Thermal correlation of the spin-½ transverse-field Ising antiferromagnet on the Lieb lattice with two types of bond at T = 5

The infinite Lieb lattice has sites A, B and C in each cell (x,y). With a bare letter meaning cell 0, the bonds of type 1 are the translates of A–B and A–C; those of type 2 are the translates of A–B(−1,0) and A–C(0,−1). Each site has Pauli matrices X, Y, Z, and H is the sum of XᵢXⱼ over bonds of type 1, (1/4) XᵢXⱼ over bonds of type 2 and −(1/2) Zᵢ over sites. Bound ⟨X₁X₂⟩, where spin 1 is on A and spin 2 is on B, in any equilibrium state at temperature T = 5 that has all of H's symmetries.

Bounds are rounded outwards (lower ones down, upper ones up), unless marked "about". Gaps come from the printed numbers.

In equilibrium no local operator a can lower the free energy, which gives the energy–entropy balance ⟨a†[H,a]⟩/T ≥ ⟨a†a⟩ ln(⟨a†a⟩/⟨aa†⟩). The right side is convex, and so at least its tangent (1 + t)⟨a†a⟩ − c⟨aa†⟩ whenever c ≥ eᵗ.

Number the nearby sites 3 = C, 4 = B(−1,0), 5 = C(0,−1), 6 = A(1,0). Then [H, X₁] = −iY₁ and [H, Z₁] = −2iY₁X₂ − 2iY₁X₃ − (1/2)iY₁X₄ − (1/2)iY₁X₅, and so on. Symmetry, with complex conjugation, reduces the averages needed below to m₁ = ⟨X₁X₂⟩, m₂ = ⟨Z₁⟩, m₃ = ⟨X₁X₄⟩, m₄ = ⟨Z₂⟩, m₅ = ⟨X₁X₆⟩, m₆ = ⟨Y₁Y₂⟩ and m₇ = ⟨X₁Z₂X₆⟩. Each inequality is scaled to whole numbers.

For a lower bound:
a = X₁ − iY₁ has ⟨a†a⟩ = 2 + 2m₂, ⟨aa†⟩ = 2 − 2m₂ and ⟨a†[H,a]⟩ = 2 − 4m₁ + 2m₂ − m₃, and with t = 1/4, c = 9/7 gives 33 − 56m₁ − 327m₂ − 14m₃ ≥ 0.
a = Z₂ − iX₁Y₂ has ⟨a†a⟩ = 2 − 2m₁, ⟨aa†⟩ = 2 + 2m₁ and ⟨a†[H,a]⟩ = 4 − 4m₁ + m₂ − m₃ + m₄ + m₅, and with t = 1/2, c = 5/3 gives 17 + 83m₁ + 3m₂ − 3m₃ + 3m₄ + 3m₅ ≥ 0.
a = X₂ − iY₂ + X₁Z₂ has ⟨a†a⟩ = 3 − 2m₁ + 2m₄, ⟨aa†⟩ = 3 + 2m₁ − 2m₄ and ⟨a†[H,a]⟩ = 6 − 5m₁ + m₂ − m₃ + 4m₄ + m₅ − m₆ + (1/2)m₇, and with t = 1/2, c = 5/3 gives 51 + 160m₁ + 6m₂ − 6m₃ − 166m₄ + 6m₅ − 6m₆ + 3m₇ ≥ 0.
The positive operator (1 + X₂X₆)(1 − X₁X₆) gives 1 − m₁ + m₃ − m₅ ≥ 0.
Added with weights 1, 95, 2, 294, these make 2044 + 7855m₁ − 30m₂ − 17m₃ − 47m₄ + 3m₅ − 12m₆ + 6m₇ ≥ 0. As no m exceeds 1 in size, m₁ ≥ −2159/7855, about −0.275.

For an upper bound:
a = X₂ − iY₂ − X₁Z₂ has ⟨a†a⟩ = 3 + 2m₁ + 2m₄, ⟨aa†⟩ = 3 − 2m₁ − 2m₄ and ⟨a†[H,a]⟩ = −2 − 3m₁ + m₂ − m₃ − m₅ + m₆ − (1/2)m₇, and with t = 0, c = 1 gives −4 − 46m₁ + 2m₂ − 2m₃ − 40m₄ − 2m₅ + 2m₆ − m₇ ≥ 0.
a = X₁ − iY₁ has ⟨a†a⟩ = 2 + 2m₂, ⟨aa†⟩ = 2 − 2m₂ and ⟨a†[H,a]⟩ = 2 − 4m₁ + 2m₂ − m₃, and with t = 1/4, c = 9/7 gives 33 − 56m₁ − 327m₂ − 14m₃ ≥ 0.
a = Z₂ + iX₁Y₂ has ⟨a†a⟩ = 2 + 2m₁, ⟨aa†⟩ = 2 − 2m₁ and ⟨a†[H,a]⟩ = −4 − 4m₁ + m₂ − m₃ + m₄ − m₅, and with t = −1/4, c = 11/14 gives −51 − 271m₁ + 14m₂ − 14m₃ + 14m₄ − 14m₅ ≥ 0.
The positive operator (1 + X₂X₆)(1 + X₁X₆) gives 1 + m₁ + m₃ + m₅ ≥ 0.
Added with weights 7, 1, 20, 287, these make −728 − 5511m₁ − 33m₂ − 21m₃ − 7m₅ + 14m₆ − 7m₇ ≥ 0. As no m exceeds 1 in size, m₁ ≤ −646/5511, about −0.117.

Imposing this for every a on k connected sites, at 12 equally spaced t up to ±0.6875, with stationarity and positive density matrices on k + 1 sites, is a semidefinite program. Gaps are relative to the size of the last interval's midpoint, −0.197.
k | shapes of k sites | unknown averages | m₁ ≥ | m₁ ≤ | gap | time
1 | 2 | 8 | −0.999 | 0.249 | 634% | 0.3 s
2 | 2 | 54 | −0.230 | −0.168 | 31% | 0.2 s
3 | 5 | 338 | −0.205 | −0.188 | 8.6% | 6 s

At k = 3, the range is [−0.938, 0.938] without the balance inequalities, [−0.286, −0.188] with only the negative t, [−0.206, −0.155] with only the positive t, and [−0.207, −0.185] with four t up to ±0.5625. Leaving out stationarity gives [−0.208, −0.185]. At other temperatures, with the t spaced to suit, it is [−0.051, −0.049] at T = 20, [−0.102, −0.097] at T = 10, [−0.408, −0.345] at T = 5/2 and [−0.710, −0.545] at T = 5/4.